A two-dimensional donor with Rashba coupling, in a Zeeman field

In effective atomic units, H = ½p² + ½(σ_xp_y − σ_yp_x) − 0.25σ_z − 1/r, with Pauli matrices σ. Enclose E, the lowest level with J_z = L_z + σ_z/2 = 1/2, in the 2D continuum.

Bounds, including intermediate ones, are rounded outwards (lower ones down, upper ones up), and each ε up to which W ≥ 0 is proved is rounded down. Gaps and percentages come from the printed numbers.

Without the attraction, H₀ has the lowest band ½p² − √((½p_y)² + (½p_x)² + 0.25²). At its minimum the spin lies along the field, and the energy is E₀ = −0.25.

Absorbing the coupling into a matrix gauge field costs at most (0.25 + 0.25)/2, so the diamagnetic inequality gives E ≥ −2 − 0.25 − 0.25 = −2.5. Giving 0.4p² to the attraction puts its lowest level in this sector, n = 1/2, at −2/0.8. Then the band of H₀ − 0.4p² starts at −0.5²/0.4 − 0.2·0.25²/0.5 = −0.65. Together, E ≥ −3.150. From above, the trial function e^(−λr) with n, m, spin = 1/2, 0, ↑ has ⟨H⟩ = 0.5λ² − 2λ − 0.25, and λ = 2 gives E ≤ −2.25.

To prove E ≥ ε, show that H − ε has no negative eigenvalue. For a share t of the kinetic energy, write H − ε = [t(p² + λ²)/2 − 1/r] + W. The bracket is diagonal in the Sturmians, which are Coulomb functions with the common exponent λ and ⟨1/r⟩ = 1. Its entries are tλn − 1, with n = radial nodes + |m| + ½, so only the first few are negative. If W ≥ 0, then W ≥ WP(PWP)⁻¹PW for any projector P (Aronszajn), and with P on a few Sturmians that leaves a finite matrix. For one function φ, with w = ⟨s, Wφ⟩ on each Sturmian s, the determinant changes sign, so that one negative eigenvalue is lifted, if ⟨φ, Wφ⟩ + Σw²/(tλn − 1) < 0. Sturmians left out of a table have w = 0.

Take t = 0.78, λ = 2.2 and ε = −2.484. Then the band of H₀ − 0.39p² starts at −0.5²/0.44 − 0.22·0.25²/0.5 ≥ −0.59569. That is at least ε + tλ²/2 = −0.5964, so W ≥ 0. For the single Sturmian φ with n, m, spin = 1/2, 0, ↑,
  Wφ = [0.242/r + 0.064 + ½(σ_xp_y − σ_yp_x) − 0.25σ_z]φ.
The table has each operator's element between s and φ at λ = 1. By scaling, w is their sum with the weights 0.064/2.2 ≈ 0.0290909, 0.5 and −0.25/2.2 ≈ −0.113636, plus 0.242 for s = φ.
s (n, m, spin) | overlap | σ_xp_y − σ_yp_x | σ_z | w | tλn − 1 | w²/(tλn − 1)
1/2, 0, ↑ | 1/2 | 0 | 1/2 | 0.19973 | −0.142 | −0.28093
3/2, 0, ↑ | −1/2 | 0 | −1/2 | 0.042273 | 1.574 | 0.00114
3/2, 1, ↓ | 0 | √2/2 | 0 | 0.35355 | 1.574 | 0.079414
The last column and ⟨φ, Wφ⟩ = 0.19973 add up to −6.5e-4 < 0. That lifts the bracket's only negative entry, so E ≥ −2.484.

A mixture φ = Σ c·s does better, at t = 0.65, λ = 2.5 and ε = −2.46. Then the band of H₀ − 0.325p² starts at −0.5²/0.7 − 0.35·0.25²/0.5 ≥ −0.40090. That covers ε + tλ²/2 = −0.42875. With ⟨X⟩ for ⟨s, Xφ⟩ at λ = 2.5,
  w = ⟨s, Wφ⟩ = 0.875·n·c − 0.665⟨1⟩ + 0.5⟨σ_xp_y − σ_yp_x⟩ − 0.25⟨σ_z⟩.
s (n, m, spin) | c | ⟨1⟩ | ⟨σ_xp_y − σ_yp_x⟩ | ⟨σ_z⟩ | w | tλn − 1 | w²/(tλn − 1)
1/2, 0, ↑ | 15 | 3.2000 | −1.4142 | 3.2000 | 2.9274 | −0.1875 | −45.705
3/2, 0, ↑ | −1 | −3.6000 | 0 | −3.6000 | 1.9815 | 1.4375 | 2.7314
3/2, 1, ↓ | −2 | −1.20000 | 10.6066 | 1.20000 | 3.1763 | 1.4375 | 7.0184
5/2, 0, ↑ | 0 | 0.40000 | 1.4142 | 0.40000 | 0.34110 | 3.0625 | 0.0380
5/2, 1, ↓ | 0 | 0.692820 | −1.22474 | −0.692820 | −0.89989 | 3.0625 | 0.264
Here Σ cw = 35.58 and the last column sums to −35.65. Their total is negative, so E ≥ −2.46.

Now P takes all Sturmians with n ≤ N. The upper bound is Rayleigh–Ritz's in the same shells, with its own λ, and both are checked in interval arithmetic.
N | functions | λ | t | lower | upper | gap/binding | seconds, given λ
1/2 | 1 | 2.3 | 0.74 | −2.485 | −2.25 | 0.11 | 0.009
3/2 | 3 | 2.2 | 0.774 | −2.45789 | −2.4553 | 0.0012 | 0.01
5/2 | 5 | 2.3 | 0.736 | −2.4575845 | −2.457528 | 2.6e-5 | 0.01
9/2 | 9 | 2.3 | 0.73 | −2.457576941 | −2.457576922 | 8.6e-9 | 0.009
λ and t are only roughly tuned in each row, so a row can do worse than an earlier bound. The binding energy obeys 2.207576922 ≤ E₀ − E ≤ 2.207576941, and relative gaps use its lower end. The earlier lower bounds fall short of the best upper one by 1.9% (diamagnetic inequality), 31% (shared kinetic energy), 1.2% (one-function projection) and 0.11% (mixture).

Perturbation theory from −2 adds −0.25 at first order, and −0.25 (|m| = 1) at second order. Its total, −2.5000, is below the best lower bound by 1.9% of the binding energy.

At N = 5/2 and λ = 2.3, a small t leaves more Sturmians with tλn < 1, and a large t makes W ≥ 0 fail sooner:
t | 1/(tλ) | W ≥ 0 is proved up to ε = | lower
0.07 | 6.21 | −0.436 | none found
0.2 | 2.17 | −0.786 | −2.45823
0.4 | 1.09 | −1.342 | −2.45771
0.736 | 0.591 | −2.454 | −2.4575845
0.86 | 0.506 | −3.186 | −3.186

The best Ritz function's moments (uncertified), with the first trial's in brackets, are ⟨1/r⟩ ≈ 4.06 (4.00), ⟨r⟩ ≈ 0.488 (0.500), ⟨σ_xp_y − σ_yp_x⟩ ≈ −0.816 (0) and ⟨σ_z⟩ ≈ 0.889 (1.00). The weights of abs(m) = 0 and 1 are 0.9445 and 0.0555.

Other levels, bounded the same way:
sector | level | lower | upper | level − E ≥ | ≤
J_z = −1/2 | 1 | −2.0350 | −2.0349 | 0.4225 | 0.4227
J_z = 3/2 | 1 | −0.6320 | −0.6319 | 1.8255 | 1.8257
J_z = −3/2 | 1 | −0.5163 | −0.5161 | 1.9412 | 1.9415

Varying a factor on the coupling:
factor | E₀ | binding at least | at most
0.3 | −0.25 | 2.0189 | 2.0190
0.7 | −0.25 | 2.1026 | 2.1027
1 | −0.25 | 2.2075 | 2.2076
1.4 | −0.3088 | 2.3417 | 2.3418